Two-electron density-matrix bounds for triplet AlSi⁻, (8e, 8o)

The bond length is set to 2.31 Å. H is the Coulomb Hamiltonian of 8 electrons in the 8 natural orbitals of a ³B₂ CASSCF/def2-SVP solution, with 10 inner orbitals (6 a₁, 2 b₁, 2 b₂) kept full. This finite model is defined by its integrals in double precision, and its lower bounds say nothing about the continuum.

Orbitals (C2v labels; main atomic weights):
1 (a₁): σ; Si 3s 63%, Al 3s 25%
2 (a₁): mixed σ; Al 3s 49%, Si 3p 23%
3 (b₁): π; Si 3p 58%, Al 3p 41%
4 (a₁): σ; Si 3p 44%, Al 3p 39%
5 (b₂): π; Si 3p 67%, Al 3p 32%
6 (b₁): π*; Al 3p 58%, Si 3p 42%
7 (b₂): π*; Al 3p 67%, Si 3p 32%
8 (a₁): σ*; Al 3p 39%, Si 3p 28%

The determinant Φ with occupations |22211000⟩ and unpaired spins up lies at −530.5875 hartree. E is H's lowest triplet eigenvalue, in millihartree (mEh) from there, and −E will be called the correlation energy. How closely does each positivity condition bound E, and what does it forbid?

Energy bounds are rounded outwards (lower ones down, upper ones up). The gaps and percentages that follow come from the printed numbers, and are rounded down where marked ≥.

⟨H⟩ is linear in the one- and two-electron density matrices (the moments), so its minimum under conditions that every state obeys is a lower bound, here certified in interval arithmetic. The minimizing moments are called the optimum. With annihilators a, occupations n = a†a and their total N, ⟨B†B⟩ ≥ 0 for any linear combination B of monomials aa (D), a†a† (Q) or a†a (G). For aaa (T1) or a†aa (T2), the three-electron terms cancel in ⟨B†B + BB†⟩ ≥ 0. With S_z = S = 1, the sum rules are ⟨X(N↑ − 5)⟩ = ⟨X(N↓ − 3)⟩ = ⟨XS₊⟩ = 0 for X = 1 or a†a. They fix 10 ↑↑, 15 ↑↓ and 3 ↓↓ electron pairs, and 3, 15 and 10 hole pairs. The 876 distinct moments fill blocks of these sizes.
operators | A₁ | A₂ | B₁ | B₂
D, Q, ΔS_z = 0 | 24 | 8 | 16 | 16
D, Q, ΔS_z = ±1 | 8 | 4 | 8 | 8
G, ΔS_z = 0 | 48 | 16 | 32 | 32
G, ΔS_z = ±1 | 24 | 8 | 16 | 16
T1, ΔS_z = ±1/2 | 64 | 48 | 56 | 56
T1, ΔS_z = ±3/2 | 12 | 16 | 14 | 14
T2, ΔS_z = ±1/2 | 224 | 144 | 184 | 184
T2, ΔS_z = ±3/2 | 64 | 48 | 56 | 56

H couples Φ by V = 69 mEh to a function with occupations |22011200⟩ that lies Δ = 275 above it, so those two alone reach about Δ/2 − √(V² + Δ²/4) = −16. Full CI (592 ³B₂ functions) gives a state Ψ with the leading weights |22211000⟩ 0.875, |22011200⟩ 0.027, |21121100⟩ 0.014, |21220010⟩ 0.014, |22110110⟩ 0.014, |21211001⟩ 0.0086 and occupations 1.983, 1.918, 1.895, 1.023, 0.974, 0.115, 0.063, 0.030. Another triplet lies only about 2.0 mEh higher, so an optimum may resemble a mixture of states more than Ψ. Ψ proves E ≤ −69.230 and is numerically exact, so a lower bound's gap to that is its own slack. Among cheaper upper bounds, CISD (91 functions) gives −62.5, CISDT (288 functions) gives −66.2 and CISDTQ (502 functions) gives −69.099, with excitations counted by orbital occupations.

In the ladder, Pauli caps each spin orbital at one electron. An eigenvalue is the least value of a condition's mean square over B with coefficients of norm 1, and the last column has those below −10⁻⁵ of the next two conditions, at each optimum.
conditions | E ≥ | gap | gap over −E | seconds | eigenvalues
D | −2620 | 2550.77 | 3684% | 0.4 | Q −2.8, G −12
D+Pauli | −1785 | 1715.77 | 2478% | 0.3 | Q −1.0, G −4.5
DQ | −655 | 585.77 | 846% | 0.4 | G −2.2, T1 −0.38
DG | −106.6 | 37.37 | 54% | 0.5 | Q −0.073, T1 −0.073
DQG | −92.4 | 23.17 | 33% | 0.5 | T1 −0.038, T2 −0.043
DQG+T1 | −81.60 | 12.37 | 18% | 1 | T2 −0.011
DQG+T2 | −70.962 | 1.732 | 2.5% | 6.1 | T1 −0.0030
DQG+T1+T2 | −70.904 | 1.674 | 2.4% | 6.8 | –

D alone lets orbital 2 [mixed σ] hold 3.71 electrons, and Pauli closes 33% of the D gap.

The D+Pauli optimum violates Q, for example on orbitals 1 [σ] and 2 [mixed σ]. Take B₁ = a†₂↑a†₂↓ and B₂ = a†₁↑a†₁↓.
rounded mean of | Ψ | D+Pauli
B₁†B₁ = (1−n₂↑)(1−n₂↓) = 1 − n₂↑ − n₂↓ + n₂↑n₂↓ | 0.014 | −0.182
B₂†B₂ = (1−n₁↑)(1−n₁↓) = 1 − n₁↑ − n₁↓ + n₁↑n₁↓ | 0.002 | −0.253
B₁†B₂ = a₂↓a₂↑a†₁↑a†₁↓ = a†₁↑a†₁↓a₂↓a₂↑ | 0.004 | −0.755
The last column's −0.253 for B₂ is already impossible, and the cross term makes it worse. For B = B₁ + B₂, ⟨B†B⟩ = −0.182 − 0.253 − 2×0.755 = −1.945, against 0.024 in Ψ. In all, Q closes 66% of the D+Pauli gap. Imposing this 2×2 block alone gives E ≥ −1732, or 4.7% of the gain from Q. All of Q on these 2 orbitals gives E ≥ −1694, or 8.1% of that gain.

The DQ optimum violates G, for example on orbitals 3 [π] and 6 [π*]. Take B₁ = a†₃↑a₆↓ and B₂ = a†₆↑a₃↓.
rounded mean of | Ψ | DQ
B₁†B₁ = (1−n₃↑)n₆↓ = n₆↓ − n₃↑n₆↓ | 0.033 | −0.402
B₂†B₂ = n₃↓(1−n₆↑) = n₃↓ − n₃↓n₆↑ | 0.923 | −0.402
B₁†B₂ = a†₆↓a₃↑a†₆↑a₃↓ = −a†₆↑a†₆↓a₃↓a₃↑ | 0.167 | 1.042
The last column's −0.402 for B₁ is already impossible, and the cross term makes it worse. For B = B₁ − B₂, ⟨B†B⟩ = −0.402 − 0.402 − 2×1.042 = −2.888, against 0.622 in Ψ. In all, G closes 96% of the DQ gap. Imposing this 2×2 block alone gives E ≥ −627, or 5.0% of the gain from G. All of G on these 2 orbitals gives E ≥ −612, or 7.6% of that gain.

The DG optimum violates Q, for example on orbitals 3, 5 [π] and 6, 7 [π*]. Take B₁ = a†₅↑a†₇↑ and B₂ = a†₃↑a†₆↑.
rounded mean of | Ψ | DG
B₁†B₁ = (1−n₅↑)(1−n₇↑) = 1 − n₅↑ − n₇↑ + n₅↑n₇↑ | 0.005 | −0.002
B₂†B₂ = (1−n₃↑)(1−n₆↑) = 1 − n₃↑ − n₆↑ + n₃↑n₆↑ | 0.001 | −0.004
B₁†B₂ = a₇↑a₅↑a†₃↑a†₆↑ = a†₃↑a†₆↑a₇↑a₅↑ | 0.001 | 0.014
The last column's −0.004 for B₂ is already impossible, and the cross term makes it worse. For B = B₁ − B₂, ⟨B†B⟩ = −0.002 − 0.004 − 2×0.014 = −0.034, against 0.004 in Ψ. In all, Q closes 38% of the DG gap. Imposing this 2×2 block alone gives E ≥ −106.3, or 2.1% of the gain from Q. All of Q on these 4 orbitals gives E ≥ −106.2, or 2.8% of that gain.

The DQG optimum violates T1, for example on orbitals 5 [π] and 7 [π*]. For B = a₇↑a₅↓a₅↑ (braces are anticommutators), {B†, B} = n₅↑n₅↓n₇↑ + (1−n₅↑)(1−n₅↓)(1−n₇↑) = 1 − n₅↑ − n₅↓ − n₇↑ + n₅↑n₅↓ + n₅↑n₇↑ + n₅↓n₇↑ has the mean 0.011 in Ψ, but −0.024 in that optimum. In all, T1 closes 47% of the DQG gap. Imposing this inequality alone gains next to nothing. All of T1 on these 2 orbitals gains next to nothing.

The DQG optimum violates T2, for example on orbitals 3, 5 [π] and 7 [π*]. For B = a†₃↓a₇↑a₅↑, {B†, B} = (1−n₃↓)n₅↑n₇↑ + n₃↓(1−n₅↑)(1−n₇↑) = n₃↓ − n₃↓n₅↑ − n₃↓n₇↑ + n₅↑n₇↑ has the mean 0.003 in Ψ, but −0.018 in that optimum. In all, T2 closes 93% of the DQG gap. Imposing this inequality alone gains next to nothing. All of T2 on these 3 orbitals gains next to nothing.

The DQG+T1 optimum violates T2, for example on orbitals 3, 5 [π] and 6, 7 [π*]. Take B₁ = a†₆↓a₅↑a₃↑ and B₂ = a†₆↓a₇↑a₆↑.
rounded mean of | Ψ | DQG+T1
{B₁†, B₁} = n₃↑n₅↑(1−n₆↓) + (1−n₃↑)(1−n₅↑)n₆↓ = n₆↓ + n₃↑n₅↑ − n₃↑n₆↓ − n₅↑n₆↓ | 0.9091 | 0.8931
{B₂†, B₂} = n₆↑(1−n₆↓)n₇↑ + (1−n₆↑)n₆↓(1−n₇↑) | 0.0108 | 0.0009
{B₁†, B₂} = [(1−n₆↓) + n₆↓]a†₃↑a†₅↑a₇↑a₆↑ = a†₃↑a†₅↑a₇↑a₆↑ | 0.0504 | 0.0516
In the last column the cross term's size exceeds the Cauchy–Schwarz limit √(0.8931×0.0009) = 0.0284. For B = B₁ − 12B₂, ⟨B†B + BB†⟩ = 0.8931 + 144×0.0009 − 24×0.0516 = −0.2157, against 1.2547 in Ψ. In all, T2 closes 86% of the DQG+T1 gap. Imposing this 2×2 block alone gains next to nothing. All of T2 on these 4 orbitals gives E ≥ −81.30, or 2.8% of the gain from T2.

The optima's moments, here and above, are uncertified. In this selection, n with no arrow counts both spins, and S is an orbital's spin.
rounded mean of | Ψ | DQG+T1+T2 | DQG+T1 | DQG | DQ
n₁ | 1.983 | 1.981 | 1.973 | 1.959 | 1.000
n₂ | 1.918 | 1.908 | 1.893 | 1.880 | 1.000
n₃ | 1.895 | 1.696 | 1.486 | 1.470 | 1.000
n₄ | 1.023 | 1.031 | 1.079 | 1.071 | 1.000
n₅ | 0.974 | 1.149 | 1.292 | 1.300 | 1.000
n₆ | 0.115 | 0.118 | 0.125 | 0.141 | 1.000
n₇ | 0.063 | 0.085 | 0.109 | 0.130 | 1.000
n₈ | 0.030 | 0.033 | 0.042 | 0.050 | 1.000
a†₆↑a†₆↓a₃↓a₃↑ | −0.167 | −0.138 | −0.107 | −0.119 | −1.042
a†₇↑a†₇↓a₂↓a₂↑ | −0.083 | −0.084 | −0.095 | −0.117 | −0.567
a†₆↑a†₆↓a₂↓a₂↑ | −0.062 | −0.068 | −0.084 | −0.106 | −0.598
S₄·S₅ | 0.226 | 0.178 | 0.120 | 0.107 | 0.063
S₃·S₆ | −0.019 | −0.010 | −0.008 | 0.002 | 0.772

So −70.904 ≤ E ≤ −69.230. CISD provably holds at least 62.5/92.4 ≥ 67.6% of the correlation energy by DQG, and 62.5/70.904 ≥ 88.1% by DQG+T1+T2.